Completing the square for a linear rotor in an axial field

(a) A linear rotor has H = L² + V with V = −cos θ − 4 cos²θ, in units of its rotational constant. E₀ is its lowest energy. Bound E₀ from below by factorizing H, and from above by a trial state.
(b) As in (a), with V = −2 cos θ − 4 cos²θ.

Bounds are rounded outwards (lower ones down, upper ones up). Gaps, and the percentages by which bounds miss, come from the rounded numbers as printed.

(a) The ground state has no node, so work among functions of θ alone. Here ∇²ψ = ψ″ + ψ′ cot θ, with weight sin θ. With c = cos θ ∈ [−1, 1], V = −4c² − c.

For real W(θ), integrating ‖ψ′ + Wψ‖² by parts gives H = A†A + U, with A = d/dθ + W and U = V + div W − W², where div W = W′ + W cot θ. As A†A ≥ 0, E₀ ≥ inf U, and a number lies under U if the difference can be written with no negative term.

With W = ac sin θ, U = a²c⁴ + (−a² + 3a − 4)c² − c − a, and inf U is largest near a = 1.45. For W = (3c/2) sin θ,
  div W = 9c²/2 − 3/2 and W² = 9c²/4 − 9c⁴/4
  U = 9c⁴/4 − 7c²/4 − c − 3/2
  U + 41/16 = 9c⁴/4 − 7c²/4 − c + 17/16 = (9/4)(c² − 1/2)² + (1/2)(1 − c)² ≥ 0
so E₀ ≥ −41/16 > −2.563.

With W = (bc + a) sin θ, U = b²c⁴ + 2abc³ + (a² − b² + 3b − 4)c² + (−2ab + 2a − 1)c − a² − b, and inf U is largest near a = 0.591 and b = 0.985. For W = (c + 1/2) sin θ,
  div W = 3c² + c − 1 and W² = −c⁴ − c³ + 3c²/4 + c + 1/4
  U = c⁴ + c³ − 7c²/4 − c − 5/4
  U + 9/4 = c⁴ + c³ − 7c²/4 − c + 1 = (c² + c/2 − 1)² ≥ 0
so E₀ ≥ −9/4 = −2.25.

Upper bound. The mean energy of any trial state is at least E₀. Take ψ = 1 + c, so that ψ′ = −sin θ. Averaging over the normalized measure, ⟨cⁿ⁺²⟩/⟨cⁿ⟩ = (n + 1)/(n + 3) and odd moments vanish, so ⟨c²⟩ = 1/3 and ⟨c⁴⟩ = 1/5. Then
  norm = ⟨c² + 2c + 1⟩ = 1/3 + 1 = 4/3
  kinetic = ⟨−c² + 1⟩ = −1/3 + 1 = 2/3
  potential = ⟨−4c⁴ − 9c³ − 6c² − c⟩ = −4/5 − 2 = −14/5
and E₀ ≤ (2/3 − 14/5)/(4/3) = −8/5 = −1.6.

A more flexible state does better. Take ψ = 1 + c + c², so that ψ′ = (−2c − 1) sin θ. With ⟨c⁶⟩ = 1/7 as well,
  norm = ⟨c⁴ + 2c³ + 3c² + 2c + 1⟩ = 1/5 + 1 + 1 = 11/5
  kinetic = ⟨−4c⁴ − 4c³ + 3c² + 4c + 1⟩ = −4/5 + 1 + 1 = 6/5
  potential = ⟨−4c⁶ − 9c⁵ − 14c⁴ − 11c³ − 6c² − c⟩ = −4/7 − 14/5 − 2 = −188/35
and E₀ ≤ (6/5 − 188/35)/(11/5) = −146/77 < −1.896.

So −2.250 ≤ E₀ ≤ −1.896, a gap of 12% of the zero-point energy (3.07). Numerically (uncertified) E₀ ≈ −1.9292. On the same scale the lower bounds −2.563 and −2.250 miss it by 21% and 10%, and the upper bounds −1.600 and −1.896 by 11% and 1.1%. In the numerical state, and for the last W, ⟨A†A⟩ makes up 13% of E₀ + 9/4 and ⟨U + 9/4⟩ the other 87%.

(b) With c = cos θ ∈ [−1, 1], V = −4c² − 2c.

With W = ac sin θ, U = a²c⁴ + (−a² + 3a − 4)c² − 2c − a, and inf U is largest near a = 1.61. For W = (3c/2) sin θ,
  div W = 9c²/2 − 3/2 and W² = 9c²/4 − 9c⁴/4
  U = 9c⁴/4 − 7c²/4 − 2c − 3/2
  U + 33/10 = 9c⁴/4 − 7c²/4 − 2c + 9/5 = (9/4)(c² − 2/3)² + (5/4)(c − 4/5)² ≥ 0
so E₀ ≥ −33/10 = −3.3.

With W = (bc + a) sin θ, U = b²c⁴ + 2abc³ + (a² − b² + 3b − 4)c² + (−2ab + 2a − 2)c − a² − b, and inf U is largest near a = 1.06 and b = 0.673. For W = (2c/3 + 1) sin θ,
  div W = 2c² + 2c − 2/3 and W² = −4c⁴/9 − 4c³/3 − 5c²/9 + 4c/3 + 1
  U = 4c⁴/9 + 4c³/3 − 13c²/9 − 4c/3 − 5/3
  U + 4115/1458 = (c − 5/6)²[(c + 1)(4c/9 + 44/27) + 14/405] + 16c²/405 ≥ 0
so E₀ ≥ −4115/1458 > −2.83.

Upper bound. Take ψ = 1 + c, so that ψ′ = −sin θ. Averaging over the normalized measure, ⟨cⁿ⁺²⟩/⟨cⁿ⟩ = (n + 1)/(n + 3) and odd moments vanish, so ⟨c²⟩ = 1/3 and ⟨c⁴⟩ = 1/5. Then
  norm = ⟨c² + 2c + 1⟩ = 1/3 + 1 = 4/3
  kinetic = ⟨−c² + 1⟩ = −1/3 + 1 = 2/3
  potential = ⟨−4c⁴ − 10c³ − 8c² − 2c⟩ = −4/5 − 8/3 = −52/15
and E₀ ≤ (2/3 − 52/15)/(4/3) = −21/10 = −2.1.

A more flexible state does better. Take ψ = 1 + 2c + 2c², so that ψ′ = (−4c − 2) sin θ. With ⟨c⁶⟩ = 1/7 as well,
  norm = ⟨4c⁴ + 8c³ + 8c² + 4c + 1⟩ = 4/5 + 8/3 + 1 = 67/15
  kinetic = ⟨−16c⁴ − 16c³ + 12c² + 16c + 4⟩ = −16/5 + 4 + 4 = 24/5
  potential = ⟨−16c⁶ − 40c⁵ − 48c⁴ − 32c³ − 12c² − 2c⟩ = −16/7 − 48/5 − 4 = −556/35
and E₀ ≤ (24/5 − 556/35)/(67/15) = −1164/469 < −2.48.

So −2.83 ≤ E₀ ≤ −2.48, a gap of 10% of the zero-point energy (3.44). Numerically (uncertified) E₀ ≈ −2.557. On the same scale the lower bounds −3.30 and −2.83 miss it by 22% and 7.9%, and the upper bounds −2.10 and −2.48 by 13% and 2.2%. In the numerical state, and for the last W, ⟨A†A⟩ makes up 12% of E₀ + 4115/1458 and ⟨U + 4115/1458⟩ the other 88%.